Choosing operators to bound an ionization energy: two C–H σ bonds of methyl hypochlorite with its C–H6 bond stretched to 1.50 Å

Methyl hypochlorite (CH₃ClO, SMILES COCl), with its C–H6 bond stretched from 1.09 to 1.50 Å. Bond lengths in Å: C–H4 1.09. We keep 4 electrons in 4 localized RHF/6-31G* orbitals, and freeze the other 30. Filled in the mean field: 1 = σ(C–H4), 2 = σ(C–H6). Empty: 3 = σ*(C–H6), 4 = σ*(C–H4).

Let a_p and b_p remove an up and a down electron from orbital p, and E_pq = a_p†a_q + b_p†b_q. Then H = Σ h_pq E_pq + ½ Σ (pq|rs) (E_pq E_rs − δ_qr E_ps) is defined by these rounded integrals, with h_pq = h_qp and (pq|rs) = (qp|rs) = (rs|pq). Any others are set to zero. That can drop small repulsion integrals. With that and the rounding, this H is only a model of the active space. Energies are in millihartree.
h11 = −2154, h22 = −1822, h33 = −1389, h44 = −1239, h12 = −113, h13 = −45, h14 = −148, h23 = −199, h24 = −45, h34 = −48
(11|11) = 710, (11|22) = 369, (11|33) = 391, (11|44) = 641, (22|22) = 566, (22|33) = 545, (22|44) = 366, (33|33) = 564, (33|44) = 389, (44|44) = 632
(12|12) = 16, (13|13) = 21, (14|14) = 156, (23|23) = 161, (24|24) = 16, (34|34) = 20
(11|12) = 5, (11|13) = −3, (11|14) = 8, (11|23) = 109, (11|24) = 30, (11|34) = 7, (22|12) = 26, (22|13) = 28, (22|14) = 75, (22|23) = −2, (22|34) = 7, (33|12) = 19, (33|13) = 22, (33|14) = 89, (33|23) = 2, (33|24) = −3, (44|13) = −5, (44|14) = −10, (44|23) = 110, (44|24) = 23
(12|13) = 17, (12|14) = 15, (12|23) = 9, (12|24) = 10, (12|34) = 13, (13|14) = 8, (13|24) = 11, (13|34) = 16, (14|23) = 43, (14|24) = −10, (14|34) = −9, (23|24) = 6, (23|34) = −8, (24|34) = 16

Let E₁ be the lowest energy of this finite-basis H for 4 electrons with total spin 0 (sector 1), and E₂ that for 3 electrons with total spin 1/2 (sector 2), in the same orbitals. To bound E₂ − E₁ we need both energies from both sides. ⟨H⟩ is linear in the moments γ_pq = ⟨E_pq⟩ and Γ(pq|rs) = ⟨E_pq E_rs⟩ − δ_qr γ_ps, the spin-free one- and two-electron reduced density matrices (RDMs). As H is real, we can take the state to be real, with γ_pq = γ_qp and Γ(pq|rs) = Γ(rs|pq) = Γ(qp|sr). Minimizing ⟨H⟩ over all values of the moments that meet a chosen set of necessary conditions is a semidefinite program, and gives a lower bound (the variational 2-RDM method, or bootstrap).

Our operators are the excitations E_pq, the triplet excitations M_pq = √6 b_p†a_q, the singlet pairs S_pq = b_q a_p + b_p a_q, the triplet pairs T_pq = √6 a_q a_p, the hole pairs S† and T†, and c_p = √2 a_p and c†. The square roots only clear fractions. Averaging a state over all directions of its spin leaves γ and Γ unchanged, so we always do so, for trial states too. Then γ and Γ determine the averages of our operators' products. Normal ordering gives
⟨E_pq†E_rs⟩ = δ_pr γ_qs + Γ(qp|rs)
⟨M_pq†M_rs⟩ = 3δ_pr γ_qs − Γ(qp|rs) − 2Γ(qs|rp)
⟨S_pq†S_rs⟩ = Γ(pr|qs) + Γ(ps|qr)
⟨T_pq†T_rs⟩ = Γ(pr|qs) − Γ(ps|qr)
For holes, add 2δ_pq w_rs + 2δ_rs w_pq − δ_ps w_rq − δ_rq w_ps to each Γ(pq|rs), where w = δ − γ.

The N-representability conditions that we impose are:
- Sum rules, two for the number of electrons and one for the total spin: in sector 1, Σ γ_pp = 4, Σ_r Γ(pq|rr) = 3γ_pq and Σ_r Γ(pr|rq) = 0, and in sector 2, Σ γ_pp = 3, Σ_r Γ(pq|rr) = 2γ_pq and Σ Γ(pq|qp) = 0.
- Box bounds: 0 ≤ γ_pp ≤ 2, 0 ≤ Γ(pp|qq) ≤ 4, and any other γ is within ±1 and Γ within ±2.
- ⟨A†A⟩ ≥ 0 for each single operator A above.
- The square O†O has ⟨O†O⟩ ≥ 0 for every real combination O of the operators in a chosen basis, so that their moment matrix ⟨A†B⟩ is positive semidefinite. It has a block for each type of operator, and the constant 1 counts as type E. Complete blocks give the P (S, T), Q (S†, T†) and G (E, M) conditions.

This H is small enough to diagonalize, so we do that first. To make a trial state for each sector, we take the main kets of its exact lowest state, and optimize and round their amplitudes. Each trial state, which we don't normalize, gives an upper bound. In its kets, pq creates the singlet pair a_p†b_q† + a_q†b_p†, pp creates a_p†b_p†, and a lone p creates a_p†.
ψ₁ = 500|11 22⟩ − 83|11 33⟩ − 44|22 44⟩ − 12|14 23⟩ + 8|33 44⟩ − 6|13 24⟩ − 5|12 44⟩ − 5|22 33⟩ − 4|11 34⟩ − 4|12 33⟩
Its energy is U₁ ≈ −5275.867, and its correlation energy, counted from its first ket, is 44. The orbitals hold 1.98, 1.94, 0.06 and 0.02 electrons.

ψ₂ = 200|11 2⟩ − 80|22 1⟩ − 15|44 2⟩ + 12|14 2⟩ + 9|13 2⟩ + 9|33 1⟩ − 6|11 3⟩ − 6|14 3⟩ − 5|23 1⟩ + 4|22 3⟩ − 3|33 2⟩ − 3|34 2⟩ − 2|13 4⟩ + 2|22 4⟩
Its energy is U₂ ≈ −4756.907, and its correlation energy, counted from the determinant of its most occupied natural orbitals, is 18.9. The orbitals hold 1.84, 1.13, 0.01 and 0.02 electrons. We also solve each sector with complete blocks beforehand, and use those bounds and the exact energies to decide when to stop.

Each sector's gap is its U minus its lower bound, a gain is a rise of that bound, and the window on E₂ − E₁ is the sum of the two gaps. We use one basis for both sectors. We start with the operators that come nearest to annihilating ψ₁:
Block E: all but the constant, E11, E22, E31, E32, E41 and E42
Block M: all but M31, M32, M41 and M42
Block S: all but S11, S12 and S22
Block S†: all but S33†, S34† and S44†
Block T: all but T12
Block T†: all but T34†
Block c: c3, c4
Block c†: c1†, c2†
The bounds are then −6254 and −5772.

At each step we look for single operators or groups of up to three that would rule out either sector's minimizer, and shortlist them by cheap estimates that use the trial states. We try each candidate by solving both sectors again, and keep the one that narrows the window most per operator. Those that we show or work through are picked afterwards: the winner, the best for each sector alone, and a sample that favours the better ones. We give each with the lowest eigenvalue that its block would have at each sector's minimizer. It can gain only where that is negative. Choices are made before rounding, and ties or very near ties are broken arbitrarily. Gains, losses and computed bounds follow from the rounded gaps, so a very small gain or loss shows as zero. Moments, matrix entries, weights and other diagnostics are each rounded from unrounded values, so they can disagree in the last digits, or show as zero when small. Numbers are computed in floating point unless they are called proved. Proved bounds are rounded outwards, and their differences come from the printed numbers. By the minimizer we mean the optimal moments, taken near their analytic centre if they aren't unique.

The dual solution is a certificate: it writes ⟨H⟩ as the bound plus nonnegative terms, such as weighted squares. A term's slack is its value in ψ, so the slacks add up to the gap and show where the bound, or ψ, falls short. In a tight certificate, an operator's square can therefore have a large weight only if the operator nearly annihilates ψ. A certificate's split into squares isn't unique, so squares that we quote in different places can come from different splits.

Step 1. The gaps are 978 and 1015. We try 14 candidates, and show 5.
Sector 1. Slack in each block or other part of the certificate, leaving out any that rounds to zero: box bounds 940, single operators 14, E 4, M 7, S 4, S† 5, T 2, T† 2.
Sector 1. Terms with most slack, taking at most one from each block: 156(2 + Γ(14|14)) has 285; 161(2 + Γ(23|23)) has 270; 86(2 + Γ(14|23)) has 166.
The minimizer in sector 1 has Γ(13|14) = −2 (0.00 in ψ₁; coefficient 16 in ⟨H⟩, counting every term with this moment), Γ(14|14) = −2 (−0.17 in ψ₁; coefficient 156 in ⟨H⟩), γ11 = 2, γ33 = 0, γ34 = 0, γ44 = 0, Γ(13|31) = 0, Γ(13|41) = 0 and Γ(14|41) = 0. For O = E13 + E14 + E41,
⟨O†O⟩ = [γ33 + Γ(13|31)] + [γ44 + Γ(14|41)] + [γ11 + Γ(14|41)] + 2[γ34 + Γ(13|41)] + 2Γ(13|14) + 2Γ(14|14) = 0.00 + 0.00 + 2.00 + 0.00 − 4.00 − 4.00 = −6.00, against 1.7 in ψ₁.
add | eigenvalue in sector 1 | in sector 2 | gain in sector 1 | in sector 2
E41 | −3.2 | −3.2 | 523 | 517
M32 | −8.2 | −8.8 | 385 | 381
M42 | −9.4 | −10 | 260 | 261
S11 | −5.5 | −5.4 | 371 | 376
S34† | −6.1 | −6.0 | 145 | 144
We keep E41, which moves an electron from σ(C–H4) to σ*(C–H4). The new certificate in sector 1 has E41 in the square of E14 + 0.55 E23 + 0.22 E41 − 0.13 E24 + …, with weight 349, and its cross terms with E41 supply all of the coefficient 156 of Γ(14|14) in ⟨H⟩.

Step 2. The gaps are 455 and 498. We try 17 candidates, and show 6.
The minimizer in sector 2 has Γ(23|23) = −2 (−0.03 in ψ₂; coefficient 161 in ⟨H⟩), γ22 = 1.08, γ33 = 0.03, Γ(22|33) = 0.01 and Γ(23|32) = 0.00. For O = M23 − 0.8 M32,
⟨O†O⟩ = [3γ33 − 2Γ(22|33) − Γ(23|32)] + 0.64[3γ22 − 2Γ(22|33) − Γ(23|32)] + 4.8Γ(23|23) = 0.07 + 2.06 − 9.60 = −7.47, against 2.0 in ψ₂.
add | eigenvalue 1 | eigenvalue 2 | gain 1 | gain 2
E42 | −2.6 | −3.0 | 98 | 98
M31 | −4.2 | −4.3 | 87 | 83
M32 | −7.0 | −7.9 | 332 | 356
S22 | −5.2 | −6.8 | 328 | 380
S33† | −4.0 | −4.0 | 314 | 290
T12 | −0.49 | −1.0 | 33 | 37
We keep S22, which takes a singlet pair from σ(C–H6).

Step 3. The gaps are 127.4 and 117.9. We try 16 candidates, and show 7.
Sector 1. Slack by part: box bounds 85, E 29, M 4, S 6, S† 3.
Sector 1. Terms with most slack: 22(2 + Γ(13|24)) has 44; 21(2 + Γ(13|13)) has 42.
Sector 1. The off-diagonal moments that lower the minimizer's energy most, relative to ψ₁, are Γ(13|24) = −2 (0.00 in ψ₁; coefficient 22 in ⟨H⟩), Γ(13|13) = −2 (−0.02 in ψ₁; coefficient 21 in ⟨H⟩) and Γ(14|23) = −0.47 (−0.07 in ψ₁; coefficient 86 in ⟨H⟩).
The minimizer in sector 1 has Γ(14|23) = −0.47 (−0.07 in ψ₁; coefficient 86 in ⟨H⟩), γ11 = 1.97, γ22 = 1.89, γ44 = 0.029, Γ(14|14) = −0.31, Γ(14|32) = 0.07, Γ(14|41) = 0.022 and Γ(23|32) = 0.00. For O = E14 + 0.2 E32 + 0.1 E41,
⟨O†O⟩ = [γ44 + Γ(14|41)] + 0.04[γ22 + Γ(23|32)] + 0.01[γ11 + Γ(14|41)] + 0.4Γ(14|23) + 0.2Γ(14|14) + 0.04Γ(14|32) = 0.051 + 0.076 + 0.020 − 0.188 − 0.062 + 0.003 = −0.100, against 0.053 in ψ₁.
add | eigenvalue 1 | eigenvalue 2 | gain 1 | gain 2
E11 | −0.00045 | −0.086 | 0.0 | 7.2
E31 | −2.0 | −2.1 | 82.2 | 82.2
E32 | −0.19 | −0.036 | 22.5 | 5.8
E42 | −1.3 | −1.5 | 41.8 | 43.0
M31 | −4.4 | −4.3 | 94.0 | 87.3
M32 | −2.6 | −2.8 | 47.2 | 42.9
M42 | −1.3 | −1.3 | 50.3 | 44.6
We keep M31, which moves an electron from σ(C–H4) to σ*(C–H6) and flips its spin.

Step 4. The gaps are 33.4 and 30.6. We try 17 candidates, and show 7.
Sector 1. Terms with most slack: the square of E14 + 0.27 E23 + 0.23 E41 − 0.13 E24 + … with weight 335 has 16; the square of M24 + 0.35 M13 − 0.22 M12 − 0.2 M34 + … with weight 84 has 5; the square of S11† − 0.27 S13† − 0.19 S12† + 0.18 S24† + … with weight 95 has 3.4.
Sector 1. Off the diagonal, the energy is lowered most by Γ(14|14) = −0.38 (−0.17 in ψ₁; coefficient 156 in ⟨H⟩), Γ(14|23) = −0.29 (−0.07 in ψ₁; coefficient 86 in ⟨H⟩) and Γ(11|23) = −0.09 (0.00 in ψ₁; coefficient 218 in ⟨H⟩).
The minimizer in sector 1 has Γ(14|23) = −0.29 (−0.07 in ψ₁; coefficient 86 in ⟨H⟩) and Γ(24|24) = −0.11 (0.00 in ψ₁; coefficient 16 in ⟨H⟩). For A = M24, B = M31 and C = M42,
⟨A†A⟩ = 3γ44 − 2Γ(22|44) − Γ(24|42) = 0.074
⟨A†B⟩ = −Γ(13|24) − 2Γ(14|23) = 0.628, ⟨B†B⟩ = 3γ11 − 2Γ(11|33) − Γ(13|31) = 5.72
⟨A†C⟩ = −3Γ(24|24) = 0.34, ⟨B†C⟩ = −2Γ(12|43) − Γ(13|42) = 0.02, ⟨C†C⟩ = 3γ22 − 2Γ(22|44) − Γ(24|42) = 5.73
So O = A − 0.1B − 0.06C has ⟨O†O⟩ = −0.014, against 0.056 in ψ₁.
add | eigenvalue 1 | eigenvalue 2 | gain 1 | gain 2
1 | −0.00037 | −0.059 | 0.0 | 3.3
E32 | −0.092 | −0.018 | 4.8 | 1.5
M41 | −0.20 | −0.25 | 9.4 | 11.2
M42 | −0.073 | −0.078 | 3.0 | 2.3
S11 | −0.15 | −0.15 | 9.1 | 12.6
S11, S12 | −0.15 | −0.31 | 9.6 | 19.0
S44† | −0.15 | −0.14 | 10.3 | 7.6
We keep S11, which takes a singlet pair from σ(C–H4). The new certificate in sector 2 has S11 in the square of S44 − 0.81 S14 + 0.28 S34 + 0.19 S11 + …, with weight 146, and its cross terms with S11 supply 110 of the coefficient 156 of Γ(14|14) in ⟨H⟩.

Step 5. The gaps are 24.32 and 18.00. We try 19 candidates, and show 6.
The minimizer in sector 2 has Γ(13|24) = −0.18 (0.00 in ψ₂; coefficient 22 in ⟨H⟩), Γ(14|23) = −0.17 (−0.05 in ψ₂; coefficient 86 in ⟨H⟩), Γ(11|22) = 1.96, Γ(12|21) = −0.98, Γ(12|22) = 0.36, Γ(22|22) = 0.28, Γ(23|24) = −0.01, Γ(33|44) = 0.01 and Γ(34|43) = 0.00. For O = S34 + 0.6 S12 − 0.6 S22,
⟨O†O⟩ = [Γ(33|44) + Γ(34|43)] + 0.36[Γ(11|22) + Γ(12|21)] + 0.72Γ(22|22) + 1.2[Γ(13|24) + Γ(14|23)] − 2.4Γ(23|24) − 1.44Γ(12|22) = 0.01 + 0.35 + 0.20 − 0.42 + 0.02 − 0.52 = −0.36, against 0.046 in ψ₂.
add | eigenvalue 1 | eigenvalue 2 | gain 1 | gain 2
1 | −0.00041 | −0.028 | 0.01 | 1.51
E31 | −0.0069 | −0.0075 | 0.10 | 0.16
E32 | −0.12 | −0.023 | 8.33 | 1.90
M32, M41, M42 | −0.069 | −0.17 | 3.65 | 4.92
M42 | −0.027 | −0.071 | 0.94 | 2.90
S12 | −0.018 | −0.29 | 0.57 | 6.42
We keep E32, which moves an electron from σ(C–H6) to σ*(C–H6). To see why E23 and E32 go together, note that E23|11 33⟩ = E32|11 22⟩. These kets have amplitudes −83 and 500 in ψ₁, so they cancel in E23 + 0.17 E32. Its square averages to 0.0029 in ψ₁, against 0.056 for E23 alone. The new certificate in sector 1 has E32 in the square of E23 + 0.48 E14 + 0.18 E32 + 0.11 E12 + …, with weight 128, and its cross terms with E32 supply 22 of the coefficient 86 of Γ(14|23) in ⟨H⟩.

Step 6. The gaps are 15.99 and 16.10. We try 16 candidates, and show 8.
The minimizer in sector 2 has Γ(13|24) = −0.42 (0.00 in ψ₂; coefficient 22 in ⟨H⟩), Γ(11|22) = 1.97, Γ(12|21) = −0.97, Γ(12|22) = 0.35, Γ(14|23) = −0.06, Γ(22|22) = 0.26, Γ(23|24) = −0.02, Γ(33|44) = 0.01 and Γ(34|43) = 0.00. For O = S34 + 0.6 S12 − 0.5 S22,
⟨O†O⟩ = [Γ(33|44) + Γ(34|43)] + 0.36[Γ(11|22) + Γ(12|21)] + 0.5Γ(22|22) + 1.2[Γ(13|24) + Γ(14|23)] − 2Γ(23|24) − 1.2Γ(12|22) = 0.01 + 0.36 + 0.13 − 0.58 + 0.04 − 0.42 = −0.46, against 0.061 in ψ₂.
add | eigenvalue 1 | eigenvalue 2 | gain 1 | gain 2
1 | −0.0016 | −0.023 | 0.12 | 1.21
E11 | −0.0021 | −0.023 | 0.15 | 1.12
M32 | −0.24 | −0.19 | 2.95 | 3.27
M32, M41 | −0.51 | −0.33 | 5.95 | 4.83
S12 | −0.17 | −0.40 | 6.39 | 8.23
S33† | −0.040 | −0.0045 | 1.71 | 0.22
S34† | −0.13 | −0.082 | 1.95 | 2.51
T34† | −0.00017 | −0.00019 | 0.00 | 0.00
We keep S12, which takes a singlet pair from σ(C–H4) and σ(C–H6). Note that S22|22 1⟩ = −2 S12|11 2⟩. These kets have amplitudes −80 and 200 in ψ₂, so they cancel in S22 − 0.8 S12. Its square averages to 0.093 in ψ₂, against 0.54 for S22 alone. The new certificate in sector 2 has S12 in the square of S22 − 0.77 S12 − 0.7 S23 − 0.4 S34 + …, with weight 28, and its cross terms with S12 supply 17 of the coefficient 22 of Γ(13|24) in ⟨H⟩.

Step 7. The gaps are 9.60 and 7.87. We try 19 candidates, and show 8.
The minimizer in sector 1 has Γ(11|11) = 1.933 (1.98 in ψ₁), Γ(14|14) = −0.26 (−0.17 in ψ₁; coefficient 156 in ⟨H⟩), γ11 = 1.962, γ44 = 0.04 and Γ(44|44) = 0.04. For O = S11† + 0.1 S44†,
⟨O†O⟩ = [4 − 4γ11 + 2Γ(11|11)] + 0.01[4 − 4γ44 + 2Γ(44|44)] + 0.4Γ(14|14) = 0.018 + 0.039 − 0.104 = −0.047, against 0.0010 in ψ₁.
add | eigenvalue 1 | eigenvalue 2 | gain 1 | gain 2
1 | −0.0038 | −0.027 | 0.38 | 3.14
1, E11 | −0.0083 | −0.028 | 5.28 | 3.51
E42 | −0.00046 | −0.0020 | 0.05 | 0.05
M41 | −0.023 | −0.028 | 0.53 | 1.81
M42 | −0.0093 | −0.0091 | 0.21 | 0.34
S33† | −0.064 | −0.0042 | 4.00 | 0.17
S44† | −0.062 | −0.025 | 3.78 | 1.66
T34† | −0.0047 | 0.016 | 0.22 | 0.00
We keep S44†, which puts a singlet pair into σ*(C–H4). Note that S11†|22 44⟩ = S44†|11 22⟩. These kets have amplitudes −44 and 500 in ψ₁, so they cancel in S11† + 0.088 S44†. Its square averages to 0.00040 in ψ₁, against 0.031 for S11† alone. The new certificate in sector 1 has S44† in the square of S11† − 0.21 S14† − 0.15 S12† + 0.11 S44† + …, with weight 137, and its cross terms with S44† supply 58 of the coefficient 156 of Γ(14|14) in ⟨H⟩.

Step 8. The gaps are 5.82 and 6.21. We try 18 candidates, and show 9.
The minimizer in sector 1 has γ33 = 0.0594 (0.056 in ψ₁), Γ(22|22) = 1.9327 (1.942 in ψ₁), γ22 = 1.9410, Γ(22|33) = 0.0026 and Γ(33|33) = 0.0577. For O = E22 + E33 − 2,
⟨O†O⟩ = [γ22 + Γ(22|22)] + [γ33 + Γ(33|33)] + 4 + 2Γ(22|33) − 4γ22 − 4γ33 = 3.8737 + 0.1171 + 4.0000 + 0.0052 − 7.7640 − 0.2376 = −0.0056, against 0.00082 in ψ₁.
add | eigenvalue 1 | eigenvalue 2 | gain 1 | gain 2
1 | −0.0010 | −0.021 | 0.08 | 2.48
1, E11 | −0.0061 | −0.023 | 1.88 | 2.60
1, E22 | −0.0058 | −0.025 | 1.88 | 2.60
E11 | −0.0014 | −0.022 | 0.10 | 2.47
E22 | −0.00064 | −0.024 | 0.05 | 2.38
E42 | −0.00091 | −0.0014 | 0.07 | 0.03
M32, M42 | −0.025 | −0.014 | 1.10 | 1.06
S33† | −0.039 | −0.0068 | 2.02 | 0.33
T12 | −0.00087 | −0.010 | 0.05 | 0.26
We keep E11, which counts the electrons in σ(C–H4). Note that E14|14 2⟩ = E11|11 2⟩. These kets have amplitudes 12 and 200 in ψ₂, so they cancel in E14 − 0.06 E11. Its square averages to 0.014 in ψ₂, against 0.024 for E14 alone. The new certificate in sector 2 has E11 in the square of E14 + 0.19 E23 + 0.19 E13 − 0.1 E11 + …, with weight 280, and its cross terms with E11 supply −56 of the coefficient −296 of γ14 in ⟨H⟩.

Step 9. The gaps are 5.72 and 3.74. We try 16 candidates, and show 7.
Sector 2. Terms with most slack: the square of E14 + 0.17 E23 + 0.16 E13 + 0.09 E12 + … with weight 336 has 0.7; the square of M33 + 0.73 M44 + 0.61 M43 − 0.54 M14 + … with weight 33 has 0.7; the square of S11† − 0.8 S22† − 0.29 S12† + 0.19 S23† + … with weight 37 has 0.7.
Sector 2. Off the diagonal, the energy is lowered most by Γ(11|24) = −0.04 (0.02 in ψ₂; coefficient 60 in ⟨H⟩), γ12 = 0.349 (0.336 in ψ₂; coefficient −226 in ⟨H⟩), Γ(11|23) = −0.036 (−0.025 in ψ₂; coefficient 218 in ⟨H⟩) and Γ(14|23) = −0.073 (−0.047 in ψ₂; coefficient 86 in ⟨H⟩).
The minimizer in sector 1 has γ23 = −0.010 (0.000 in ψ₁; coefficient −398 in ⟨H⟩) and Γ(22|22) = 1.932 (1.942 in ψ₁). For A = S22†, B = S23† and C = S33†,
⟨A†A⟩ = 4 − 4γ22 + 2Γ(22|22) = 0.100
⟨A†B⟩ = −2γ23 + 2Γ(22|23) = 0.018, ⟨B†B⟩ = 2 − γ22 − γ33 + Γ(22|33) + Γ(23|32) = 0.00
⟨A†C⟩ = 2Γ(23|23) = −0.66, ⟨B†C⟩ = −2γ23 + 2Γ(23|33) = 0.02, ⟨C†C⟩ = 4 − 4γ33 + 2Γ(33|33) = 3.88
So O = A − 0.7B + 0.2C has ⟨O†O⟩ = −0.040, against 0.0064 in ψ₁.
add | eigenvalue 1 | eigenvalue 2 | gain 1 | gain 2
1 | −0.0050 | −0.00081 | 1.78 | 0.13
M32 | −0.023 | −0.0034 | 0.87 | 0.19
M32, M41 | −0.056 | −0.012 | 1.74 | 0.53
M41 | −0.0048 | −0.011 | 0.07 | 0.35
M42 | −0.0045 | −0.0026 | 0.13 | 0.12
S33† | −0.037 | −0.0040 | 1.93 | 0.20
T12 | −0.00086 | −0.0061 | 0.05 | 0.29
We keep S33†, which puts a singlet pair into σ*(C–H6). Note that S22†|11 33⟩ = S33†|11 22⟩. These kets have amplitudes −83 and 500 in ψ₁, so they cancel in S22† + 0.17 S33†. Its square averages to 0.0006 in ψ₁, against 0.11 for S22† alone. The new certificate in sector 1 has S33† in the square of S22† − 0.73 S23† + 0.24 S11† + 0.17 S33† + …, with weight 67, and its cross terms with S33† supply 46 of the coefficient 161 of Γ(23|23) in ⟨H⟩.

Step 10. The gaps are 3.79 and 3.54. We try 14 candidates, and show 7.
The minimizer in sector 1 has Γ(13|24) = −0.11 (0.00 in ψ₁; coefficient 22 in ⟨H⟩) and Γ(14|14) = −0.194 (−0.175 in ψ₁; coefficient 156 in ⟨H⟩). For A = M14, B = M41 and C = M32,
⟨A†A⟩ = 3γ44 − 2Γ(11|44) − Γ(14|41) = 0.059
⟨A†B⟩ = −3Γ(14|14) = 0.582, ⟨B†B⟩ = 3γ11 − 2Γ(11|44) − Γ(14|41) = 5.93
⟨A†C⟩ = −2Γ(13|24) − Γ(14|23) = 0.29, ⟨B†C⟩ = −2Γ(12|34) − Γ(14|32) = 0.00, ⟨C†C⟩ = 3γ22 − 2Γ(22|33) − Γ(23|32) = 5.82
So O = A − 0.1B − 0.05C has ⟨O†O⟩ = −0.013, against 0.010 in ψ₁.
add | eigenvalue 1 | eigenvalue 2 | gain 1 | gain 2
1 | −0.00067 | −0.00056 | 0.34 | 0.07
E31 | −0.00024 | −0.0014 | 0.01 | 0.07
M32, M41 | −0.083 | −0.0094 | 1.21 | 0.40
M32, M42 | −0.028 | −0.0068 | 0.60 | 0.49
M41 | −0.010 | −0.0079 | 0.22 | 0.26
S34† | −0.0054 | −0.0039 | 0.19 | 0.17
T12 | −0.0033 | −0.0060 | 0.16 | 0.31
We keep M32 and M41.

Step 11. The gaps are 2.583 and 3.14. We try 11 candidates, and show 9.
Sector 2. Slack by part: E 0.78, M 0.86, S 0.46, S† 0.89, T 0.15.
The minimizer in sector 2 has Γ(11|24) = −0.03 (0.02 in ψ₂; coefficient 60 in ⟨H⟩) and Γ(12|41) = 0.050 (0.022 in ψ₂; coefficient 30 in ⟨H⟩). For A = T14 and B = T12,
⟨A†A⟩ = Γ(11|44) − Γ(14|41) = 0
⟨A†B⟩ = Γ(11|24) − Γ(12|41) = −0.084, ⟨B†B⟩ = Γ(11|22) − Γ(12|21) = 2.95
So O = A + 0.03B has ⟨O†O⟩ = −0.0024, against 0.0028 in ψ₂.
add | eigenvalue 1 | eigenvalue 2 | gain 1 | gain 2
1 | −0.0015 | −0.00040 | 1.001 | 0.07
E22 | −0.0040 | −0.0014 | 1.001 | 0.07
E22, E31 | −0.0040 | −0.0034 | 1.050 | 0.27
E22, E31, E42 | −0.0044 | −0.0038 | 1.267 | 0.34
E22, E42 | −0.0044 | −0.0023 | 1.201 | 0.16
E31 | −0.00072 | −0.0010 | 0.054 | 0.05
M42 | −0.0050 | −0.0040 | 0.069 | 0.21
S34† | −0.0038 | −0.0026 | 0.136 | 0.10
T12 | −0.00091 | −0.0053 | 0.039 | 0.31
We keep the constant.

Step 12. The gaps are 1.582 and 3.07. We try 9 candidates, and show 5.
The minimizer in sector 2 has Γ(11|24) = −0.04 (0.02 in ψ₂; coefficient 60 in ⟨H⟩) and Γ(12|41) = 0.051 (0.022 in ψ₂; coefficient 30 in ⟨H⟩). For A = T14 and B = T12,
⟨A†A⟩ = Γ(11|44) − Γ(14|41) = 0.0000
⟨A†B⟩ = Γ(11|24) − Γ(12|41) = −0.087, ⟨B†B⟩ = Γ(11|22) − Γ(12|21) = 2.95
So O = A + 0.03B has ⟨O†O⟩ = −0.0026, against 0.0028 in ψ₂.
add | eigenvalue 1 | eigenvalue 2 | gain 1 | gain 2
E22, E31, E42 | −0.0011 | −0.0027 | 0.266 | 0.27
E31 | −0.00059 | −0.0011 | 0.049 | 0.20
E42 | −0.00077 | −0.00046 | 0.200 | 0.09
S34† | −0.00071 | −0.0023 | 0.008 | 0.07
T12 | −0.0013 | −0.0056 | 0.050 | 0.30
We keep T12, which takes a triplet pair from σ(C–H4) and σ(C–H6).

With 13 operators added, the gaps are 1.532 and 2.770. We stop here, because little is left to gain in this way. Complete blocks would leave 1.264 and 2.307.

The sum-of-squares certificate for the conditions that we chose, rounded to rational numbers and verified in exact arithmetic, proves E₁ ≥ −5277.399. These are some of its main squares:
weight | operator | slack
416 | E14 + 0.13 E23 − 0.1 E24 + 0.1 E41 + … | 0.17
318 | E44 + E11 − 0.31 E12 − 2 + … | 0.54
231 | E23 + 0.17 E32 + 0.14 E24 + 0.12 E12 + … | 0.18
47 | M14 + 0.55 M23 + 0.31 M13 + 0.29 M44 + … | 0.07
Since E14 takes an electron from the nearly empty σ*(C–H4), it nearly annihilates ψ₁, and its square averages to only 0.018 there.

The sum-of-squares certificate for the conditions that we chose, rounded to rational numbers and verified in exact arithmetic, proves E₂ ≥ −4759.678. These are some of its main squares:
weight | operator | slack
382 | E14 + 0.16 E23 + 0.16 E43 + 0.15 E24 + … | 0.41
216 | S23 − 0.37 S33 − 0.29 S22 + 0.12 S14 + … | 0.01
86 | E11 + 0.93 E44 + 0.5 E33 − 1.84 + … | 0.34
49 | M13 + 0.64 M33 + 0.51 M43 + 0.25 M24 + … | 0.33
Since E14 takes an electron from the nearly empty σ*(C–H4), it nearly annihilates ψ₂, and its square averages to only 0.024 there.

With the trial states, we have proved −5277.399 ≤ E₁ ≤ −5275.866 and −4759.678 ≤ E₂ ≤ −4756.907, and so 516.188 ≤ E₂ − E₁ ≤ 520.492. In particular, sector 1 is the lower. This holds for this rounded H, and is not a bound for the real molecule. Our earlier diagonalization gave E₂ − E₁ ≈ 518.951.